Temple and Schur bounds for Cu₄ as a butterfly

All 4 sites are Cu²⁺ (s = 1/2). H = Σ J Sᵢ·Sⱼ over 5 bonds (model values, cm⁻¹):
J = 120 on 2–4
J = 100 on 1–3, 1–4, 2–3
J = 20 on 1–2
Bound E(S), the lowest energy of total spin S, and find the ground state's spin.

Bounds are rounded outwards (lower ones down, upper ones up), and the terms of Schur's sum are rounded up. Errors and differences come from the printed numbers.

With S(…) summing spins, H is H₀ = 20 S₁·S₂ + 100 S(1,2)·S(3,4) plus V = 20 S₂·S₄. If S(1,2) and S(3,4) have spins a and b, H₀ has Kambe's levels ε = −40 a(a+1) − 50 b(b+1) + 50 S(S+1) − 15. Also 20 S₂·S₄ ≥ −20×(1/2)×(1/2 + 1) = −15.

By Weyl, a sector's nth level is at least its nth ε − 15; ρ is this bound for n = 2. Its first Kambe state has ⟨H⟩ = η ≥ E, where each bond of V adds J × projection factors × the dot product of the groups it joins. V's squared elements w to other states follow from 6j symbols, and only nonzero ones are listed. Temple gives E ≥ η − Σw/(ρ − η) if η < ρ. The Schur complement gives E ≥ L if L < ρ and Σ w/(ε − 15 − L) ≤ η − L.

S = 1, 3 multiplets: (a, b) = (1, 1) at ε = −95, (0, 1) at −15, (1, 0) at 5.
  η = −95 + 20×(1/2)×(1/2)×(−1) = −100, and ρ = −30.
  To (0, 1) at −15: w = 20²×1/8 = 50
  To (1, 0) at 5: w = 20²×1/8 = 50
  Temple: E ≥ −100 − 100/70 ≥ −101.43.
  Schur: L = −101.25 works, as 50/71.25 + 50/91.25 ≤ 0.7018 + 0.548 = 1.2498 ≤ 1.25.

S = 0, 2 multiplets: (a, b) = (1, 1) at ε = −195, (0, 0) at −15.
  η = −195 + 20×(1/2)×(1/2)×(−2) = −205, and ρ = −30.
  To (0, 0) at −15: w = 20²×3/16 = 75
  Temple: E ≥ −205 − 75/175 ≥ −205.43.
  Schur: L = −205.43 works, as 75/175.43 ≤ 0.428 ≤ 0.43.

Diagonalization certifies −101.110 ≤ E(1) ≤ −101.109. Errors from that upper end, relative to η − E ≈ −100 + 101.109 = 1.109, with Schur and Ritz keeping the lowest Kambe states exactly:
  Weyl: ≥ −110 (802%)
  Temple: ≥ −101.43 (29%)
  1 state: ≥ −101.25 (13%), ≤ −100 (100%)
  2 states: ≥ −101.196 (7.8%), ≤ −100.58 (48%)
Second-order perturbation theory, −100 − 50/80 − 50/100 ≈ −101.125, is too low by 1.4% of η − E.

For other spins Weyl gives E(2) ≥ 90 from (1, 1). So S = 0 is lowest, by between −101.11 + 205 = 103.89 and −101.109 + 205.43 = 104.321 cm⁻¹.